Barta and Temple with polynomials for a Coulomb potential in a ball

(a) A particle in the unit ball, with ψ = 0 on the boundary, has H = −∇² + V with V = 2/r (ħ²/2m = 1). E₀ is its lowest energy with angular momentum ℓ = 1. Enclose E₀.
(b) As in (a), with V = 6/r.

Bounds are rounded outwards (lower ones down, upper ones up), the second level without V is rounded down, and energy variances are rounded up. Gaps and percentages come from the rounded numbers as printed.

(a) Writing ψ = rYf(r), with Y a spherical harmonic, makes f a radial function in 5 dimensions, with ∇²f = f″ + 4f′/r and weight r⁴.

If f > 0 inside, Barta's inequality gives E₀ ≥ inf U, where U = Hf/f.

For f = (1 − r)(1 − r/2) = 1 − 3r/2 + r²/2, Hf = 8/r − 8 + r, and
  r(2 − r)(1 − r)(U − 144/7) = 16 − 400r/7 + 446r²/7 − 144r³/7 = (r − 2/3)²(36 − 144r/7) + 2r²/7 ≥ 0
so E₀ ≥ 144/7 > 20.571.

For f = (1 − r)(1 + 2r/3 − r²) = 1 − r/3 − 5r²/3 + r³, Hf = 10/(3r) + 16 − 64r/3 + 2r², and
  r(3 + 2r − 3r²)(U − 68/3) = 10 − 10r − 154r²/3 + 68r³ = (r − 7/12)²(28 + 68r) + (17/36)(1 − r) ≥ 0
so E₀ ≥ 68/3 > 22.666.

Without V the second level of this sector is j² > 59, with j the second zero of the Bessel function of order 3/2. As
  r(V − 2) = 2 − 2r = 2(1 − r) ≥ 0
H's second level is E₁ ≥ 59 + 2 = 61 = ρ. If E₁ ≥ ρ, then (H − E₀)(H − ρ) ≥ 0, so a state of mean energy η < ρ and variance σ² gives Temple's bounds η − σ²/(ρ − η) ≤ E₀ ≤ η.

For f = 1 − 9r²/4 + 5r³/4, (H − 24)f = 2/r − 3/2 − 27r + 113r²/2 − 30r³. Averaging over the normalized measure, ⟨rⁿ⟩ = 5/(n + 5). Then
  ‖f‖² = ⟨1 − 9r²/2 + 5r³/2 + 81r⁴/16 − 45r⁵/8 + 25r⁶/16⟩ = 1 − 45/14 + 25/16 + 45/16 − 45/16 + 125/176 = 9/154
  (f, (H − 24)f) = ⟨2/r − 3/2 − 63r/2 + 499r²/8 + 231r³/8 − 1287r⁴/8 + 1105r⁵/8 − 75r⁶/2⟩ = 5/2 − 3/2 − 105/4 + 2495/56 + 1155/64 − 715/8 + 1105/16 − 375/22 = −37/4928
  ‖(H − 24)f‖² = ⟨4/r² − 6/r − 423/4 + 307r + 879r²/2 − 2961r³ + 19249r⁴/4 − 3390r⁵ + 900r⁶⟩ = 20/3 − 15/2 − 423/4 + 1535/6 + 4395/14 − 14805/8 + 96245/36 − 1695 + 4500/11 = 647/5544
so η = 24 + (−37/4928)/(9/154) = 6875/288 and σ² = (647/5544)/(9/154) − (37/288)² < 1.99. Thus E₀ ≥ 6875/288 − 1.99/(61 − 6875/288) > 23.817.

So 23.817 ≤ E₀ ≤ 23.872, a gap of 0.27% of the kinetic energy (20.2). Numerically (uncertified) E₀ ≈ 23.8531. On the same scale the lower bounds 20.571, 22.666 and 23.817 miss it by 16%, 5.9% and 0.18%, and the upper by 0.094%.

(b) For f = (1 − r)(1 − r/2) = 1 − 3r/2 + r²/2, Hf = 12/r − 14 + 3r, and
  r(2 − r)(1 − r)(U − 161/6) = 24 − 245r/3 + 173r²/2 − 161r³/6 = (r − 7/10)²(734/15 − 161r/6) + (17/750 − 7r/600) ≥ 0
so E₀ ≥ 161/6 > 26.83.

For f = (1 − r)(1 + 2r − 2r²) = 1 + r − 4r² + 2r³, Hf = 2/r + 46 − 60r + 12r², and
  r(1 + 2r − 2r²)(U − 89/3) = 2 + 55r/3 − 214r²/3 + 178r³/3 = (178/3)r(r − 13/20)² + (29/5)(r − 7/12)² + 19/720 + 19r/600 ≥ 0
so E₀ ≥ 89/3 > 29.66.

As
  r(V − 6) = 6 − 6r = 6(1 − r) ≥ 0
H's second level is E₁ ≥ 59 + 6 = 65 = ρ.

For f = 1 − r, (H − 32)f = 10/r − 38 + 32r. Averaging over the normalized measure, ⟨rⁿ⟩ = 5/(n + 5). Then
  ‖f‖² = ⟨1 − 2r + r²⟩ = 1 − 5/3 + 5/7 = 1/21
  (f, (H − 32)f) = ⟨10/r − 48 + 70r − 32r²⟩ = 25/2 − 48 + 175/3 − 160/7 = −1/42
  ‖(H − 32)f‖² = ⟨100/r² − 760/r + 2084 − 2432r + 1024r²⟩ = 500/3 − 950 + 2084 − 6080/3 + 5120/7 = 38/7
so η = 32 + (−1/42)/(1/21) = 63/2 and σ² = (38/7)/(1/21) − (1/2)² = 455/4. Thus E₀ ≥ 63/2 − (455/4)/(65 − 63/2) = 1883/67 > 28.10.

So 29.66 ≤ E₀ ≤ 31.50, a gap of 9.0% of the kinetic energy (20.5). Numerically (uncertified) E₀ ≈ 30.969. On the same scale the lower bounds 26.83, 29.66 and 28.10 miss it by 20%, 6.4% and 14%, and the upper by 2.6%.